Building a superpotential for a sum of two powers, one function at a time

In the continuum in three dimensions, H = −∇² + V(r) (ħ = 1, mass ½), with V(r) = r^(1/3) − 15/r. Bound the lowest level E with ℓ = 0 and with ℓ = 1 by factorizing H. Errors are relative to the kinetic energy.

Bounds are rounded outwards (lower ones down, upper ones up). Errors come from the printed numbers, unless stated otherwise; those marked "under" are worst cases, rounded up.

For ℓ = 0 and any φ(r), let A = d/dr − 1/r + φ. On reduced radial functions H = A†A + L, where L = V + φ′ + 2φ/r − φ², so E ≥ inf L (Barta), as A†A ≥ 0. If the solution of Au = 0 has a finite norm and energy, it gives the upper bound ⟨L⟩. Maximizing inf L is a convex problem. Of 28 candidate terms, each step adds the one that does best and can be rounded and proved in interval arithmetic, with near ties going to the shorter formula. A few of the others, picked by rank, are compared with it, using unrounded and uncertified optima. The tables give each step's bounds, L at a few radii, and the time to round and prove the lower bound. Errors are measured from the middle of the node count's interval.

1. Alone, a constant leaves an error of 0.096%. Using 1/(0.5 + r) instead would make it 230 times as large, and using e^(−2r) instead would make it 290 times as large. With φ = 7.51, L = 0.02/r − 56.4001 + r^(1/3) ≥ −55.741, tightest at r ≈ 0.12. Here u = r exp(−7.51r).
2. Adding 1/(0.5 + r) removes 97% of the error. That gain would be 98% as large with e^(−2r), 88% with r e^(−4r²) and under 1% with 1/r. With φ = 7.5426 − 0.02068/(0.5 + r), L = 0.0852/r − 56.89081476 + r^(1/3) − 0.04136/(r(0.5 + r)) + 0.311961936/(0.5 + r) + 0.0202523376/(0.5 + r)² ≥ −55.6887, tightest at r ≈ 0.061 and 0.24. Here u = r (0.5 + r)^(0.02068) exp(−7.5426r).
3. Adding r/(0.25 + r²) removes 66% of the error. That gain would be 86% as large with r e^(−4r²), 8.1% with r^(1/6) and under 1% with 1/r. With φ = 7.5573 − 0.02821/(0.5 + r) − 0.00559r/(0.25 + r²), L = 0.1146/r − 57.11278329 + r^(1/3) − 0.05642/(r(0.5 + r)) + 0.426382866/(0.5 + r) − 0.01677/(0.25 + r²) + 0.084490614r/(0.25 + r²) + 0.0274141959/(0.5 + r)² − 0.0003153878r/((0.5 + r)(0.25 + r²)) + 0.0111487519r²/(0.25 + r²)² ≥ −55.68753, tightest at r ≈ 0.048 and 0.21.

A validated node count gives −55.6869361 < E < −55.6869359, with a kinetic energy near 56.4.
step | lower | error | upper | error | L(0.02) | L(0.089) | L(0.18) | L(0.31) | L(0.6) | time
1 | −55.741 | 0.096% | −55.686906 | 0.000053% | −55.129 | −55.729 | −55.724 | −55.659 | −55.523 | 8 ms
2 | −55.6887 | 0.0031% | −55.68693577 | under 6×10⁻⁷% | −55.6615 | −55.6880 | −55.6882 | −55.6879 | −55.6677 | 30 ms
3 | −55.68753 | 0.0011% | −55.68693599 | under 2×10⁻⁷% | −55.6752 | −55.68675 | −55.68742 | −55.68701 | −55.68744 | 60 ms

Refitting without one term multiplies the final unrounded error by 1300 (a constant), 9.9 (1/(0.5 + r)) and 3.2 (r/(0.25 + r²)). At step 3 the dual optimum (uncertified), the lowest-energy distribution that these terms can't rule out, puts probabilities 0.1758, 0.7786 and 0.0456 at r ≈ 0.0481, 0.206 and 0.604. Its ⟨r⟩ ≈ 0.196 and ⟨V⟩ ≈ −112 compare with the true 0.200 and −112.

For ℓ = 1, L = V + φ′ + 4φ/r − φ².

1. Alone, a constant leaves an error of 0.32%. Using 1/(2 + r) instead would make it 36 times as large, and using e^(−0.5r) instead would make it 45 times as large. With φ = 3.79, L = 0.16/r − 14.3641 + r^(1/3) ≥ −13.255, tightest at r ≈ 0.58. Here u = r² exp(−3.79r).
2. Adding 1/(2 + r) removes 98% of the error. That gain would be 98% as large with e^(−r). With φ = 3.891 − 0.27244/(2 + r), L = 0.564/r − 15.139881 + r^(1/3) − 1.08976/(r(2 + r)) + 2.12012808/(2 + r) + 0.1982164464/(2 + r)² ≥ −13.21063, tightest at r ≈ 0.33 and 0.86. Here u = r² (2 + r)^(0.27244) exp(−3.891r).
3. Adding r/(4 + r²) removes 64% of the error. That gain would be 76% as large with r e^(−0.25r²). With φ = 3.932 − 0.35625/(2 + r) − 0.0635r/(4 + r²), L = 0.728/r − 15.460624 + r^(1/3) − 1.425/(r(2 + r)) + 2.80155/(2 + r) − 0.3175/(4 + r²) + 0.499364r/(4 + r²) + 0.2293359375/(2 + r)² − 0.04524375r/((2 + r)(4 + r²)) + 0.12296775r²/(4 + r²)² ≥ −13.21013, tightest at r ≈ 0.32 and 0.79.

A validated node count gives −13.2098484 < E < −13.2098483, with a kinetic energy near 14.3.
step | lower | error | upper | error | L(0.1) | L(0.37) | L(0.62) | L(0.96) | L(2) | time
1 | −13.255 | 0.32% | −13.20971 | 0.00097% | −12.300 | −13.214 | −13.253 | −13.211 | −13.024 | 5 ms
2 | −13.21063 | 0.0055% | −13.20984814 | under 2×10⁻⁶% | −13.1705 | −13.21053 | −13.21029 | −13.21052 | −13.1918 | 30 ms
3 | −13.21013 | 0.0020% | −13.20984834 | under 5×10⁻⁷% | −13.1833 | −13.21008 | −13.21006 | −13.21005 | −13.21010 | 60 ms

At step 3 the dual optimum (uncertified), the lowest-energy distribution that these terms can't rule out, puts probabilities 0.359, 0.617 and 0.024 at r ≈ 0.321, 0.807 and 2.02. Its ⟨r⟩ ≈ 0.662 and ⟨V⟩ ≈ −27.6 compare with the true 0.659 and −27.6.

These factorizations alone put the excitation energy between 42.47680 and 42.47769.